Relaxation rate of a birth–death process with saturating self-activation

A count n = 0, 1, 2, … rises by one at rate b(n) = 2 + 3n/(n + 1) (inflow + saturating self-activation) and falls by one at rate d(n) = 2n (decay). Bound the generator's gap Δ, with no cut-off on n.

Bounds are rounded outwards (lower ones down, upper ones up), and the constant B in Hardy's inequality is rounded up. Percentages come from the printed bounds.

For any observable f, the differences f(n+1) − f(n) decay under a tridiagonal matrix whose row n is −d(n), a(n) = b(n) + d(n+1), −b(n+1). Constants drop out, so its lowest level is Δ. A positive trial vector with successive ratios v(n) gives Chen's Barta-type bound Δ ≥ inf κ(n), κ = a(n) − d(n)/v(n−1) − b(n+1)v(n).
With v = 1, κ = (2n² + 6n + 1)/[(n + 1)(n + 2)], and runs 0.5, 1.5, 1.75, 1.85, 1.9, 27/14, …. Its least value is at n = 0, so Δ ≥ 1/2.

From π(n+1)/π(n) = b(n)/d(n+1), the equilibrium π runs 0.25, 0.25, 0.22, 0.15, 0.078, 0.034, 0.013, 0.0042, …, with median 1. Hardy's inequality gives Δ ≥ 1/(4B), where B is the largest product of a tail's probability and the resistance Σ1/(πb) between it and the median. From the unrounded π, the largest on each side are 1/b(0) = 1/2 for n = 0 and 0.2774 × 2.274 for n ≥ 3. So Δ ≥ 1/(4 × 0.631) ≥ 0.396.

To force κ ≥ x, take p(n) = b(n+1)v(n) from the pivots p(n) = a(n) − x − b(n)d(n)/p(n−1):
n | b | d | a | p at x = 1.43, rounded down | at 1.45, up
0 | 2 | 0 | 4 | 2.57 | 2.55
1 | 3.5 | 2 | 7.5 | 3.34 | 3.31
2 | 4 | 4 | 10 | 3.77 | 3.72
3 | 4.25 | 6 | 12.25 | 4.05 | 3.95
4 | 4.4 | 8 | 14.4 | 4.27 | 4.04
5 | 4.5 | 10 | 16.5 | 4.53 | 3.92
6 | 32/7 | 12 | 130/7 | 5.03 | 3.13
7 | 4.625 | 14 | 20.625 | – | −1.51
As p(6) ≥ b(7), continue with v = 1. Then κ(7 + j) − 1.43 ≥ (57j² + 969j + 3804)/[100(j + 8)(j + 9)] ≥ 0, so Δ ≥ 1.43. The pivot −1.51 shows that a finite block has a level at or below 1.45, so Δ ≤ 1.45.

The same two tests, with x optimized:
pivots kept | tail v | Δ ≥ | Δ ≤ | width over the best upper bound | seconds
2 | 1 | 1.09 | 2.58 | 104% | 0.06
4 | 1 | 1.388 | 1.72 | 23% | 0.06
6 | 1 | 1.4340 | 1.492 | 4.0% | 0.06
7 | 1 | 1.4380 | 1.459 | 1.5% | 0.07
9 | 1 | 1.43948 | 1.4414 | 0.13% | 0.06
11 | 1 | 1.43957 | 1.43969 | 0.0083% | 0.08
13 | 1 | 1.43958 | 1.43959 | <0.001% | 0.06

So 1.43958 ≤ Δ ≤ 1.43959, a width of under 0.001% of the upper bound. Hardy reaches 28% of that bound, and v = 1 reaches 35%. The test function n has ⟨b⟩/Var n ≈ 3.47/2.33, about 1.03 times that bound (uncertified).